A particle in a convex hexagon

The vertices are A(3, 0), B(8, 2), C(9, 3), D(5, 7), E(3, 6) and F(0, 2). Bound the lowest eigenvalue λ of the continuum −∇² with hard walls.

Bounds are rounded outwards (lower ones down, upper ones up), and mean energies are rounded up. Gaps and errors come from the printed bounds.

Each side has a linear function d that vanishes on it, and a point's distance from it is d/|∇d|.

side | function | length | value at (4, 3) | length/distance
AB | d₁ = 5y + 6 − 2x | √29 | 13 | 29/13
BC | d₂ = y + 6 − x | √2 | 5 | 2/5
CD | d₃ = 12 − x − y | 4√2 | 5 | 8/5
DE | d₄ = x + 9 − 2y | √5 | 7 | 5/7
EF | d₅ = 4x + 6 − 3y | 5 | 13 | 25/13
FA | d₆ = 2x + 3y − 6 | √13 | 11 | 13/11

The area is S = 34.5, the perimeter P = 23.298, and the last column adds up to Q = 8.0500. As d₁ + 2d₃ + d₅ = 36, the inradius is R ≤ 36/(√29 + 2√2 + 5) ≤ 2.725. With j = 2.4048255… the first zero of J₀, the classical inequalities for convex regions give:

name | inequality | bound
Hersch | λ ≥ (π/2R)² | 0.3322
Makai | λ ≥ (πP/4S)² | 0.2813
Faber–Krahn | λ ≥ πj²/S | 0.5266
Pólya–Szegő | λ ≤ j²Q/2S | 0.6748
Pólya | λ ≤ (πP/2S)² | 1.126

Next, |∇ψ|² = (1/13)(2∂xψ − 3∂yψ)² + (1/13)(3∂xψ + 2∂yψ)². The longest chords in these directions are (13/8)×(2, −3) (between B and (19/4, 55/8)) and 2×(3, 2) (between F and (6, 6)). On a chord t×v, the squared derivative along v costs at least π²/t², so λ ≥ π²(64/2197 + 1/52) ≥ 0.4773.

Barta's bound is the infimum of −∇²φ/φ for a positive φ. With φ = d₁^0.6 d₂^0.4 d₃ d₅ d₆^0.6 that ratio is

6.96/d₁² + 0.48/d₂² + 3.12/d₆² − 3.36/(d₁d₂) + 3.6/(d₁d₃) + 27.6/(d₁d₅) − 7.92/(d₁d₆) + 5.6/(d₂d₅) − 0.48/(d₂d₆) + 2/(d₃d₅) + 6/(d₃d₆) + 1.2/(d₅d₆).

Exact Bernstein coefficients on 12 triangles show it to be at least 0.414. At (4.5, 3.3), where d = (13.5, 4.8, 4.2, 6.9, 14.1, 12.9), it is 0.4150. This bound is below Faber–Krahn's.

Crouzeix–Raviart elements prove λ₂ ≥ 1.26, so Temple's bound is mean − variance/(1.26 − mean). The trial states are d₁d₂d₃d₄d₅d₆ times a polynomial. The mean energy and variance below belong to the polynomial that is best for Temple, and Rayleigh's upper bound has its own.

degree | terms | mean | variance | Temple | Rayleigh | gap/Rayleigh | time
0 | 1 | 0.6227 | 0.16513 | 0.3635 | 0.6227 | 42% | 8 ms
1 | 3 | 0.62773 | 0.1462 | 0.3964 | 0.6195 | 36% | 8 ms
2 | 6 | 0.6077 | 0.1136 | 0.4335 | 0.5980 | 28% | 10 ms
4 | 15 | 0.64041 | 0.0869 | 0.5001 | 0.5942 | 16% | 20 ms
6 | 28 | 0.6584 | 0.0802 | 0.5250 | 0.5930 | 11% | 30 ms
8 | 45 | 0.6654 | 0.0751 | 0.5390 | 0.59250 | 9.0% | 50 ms

Lehmann–Goerisch with 741 quintic finite-element functions gives 0.5920927 ≤ λ ≤ 0.5920930. Measured from the latter, Temple's error at degree 8 is about 130 times Rayleigh's. At B, with 156.8°, ψ grows as r^1.15, but these polynomials as r².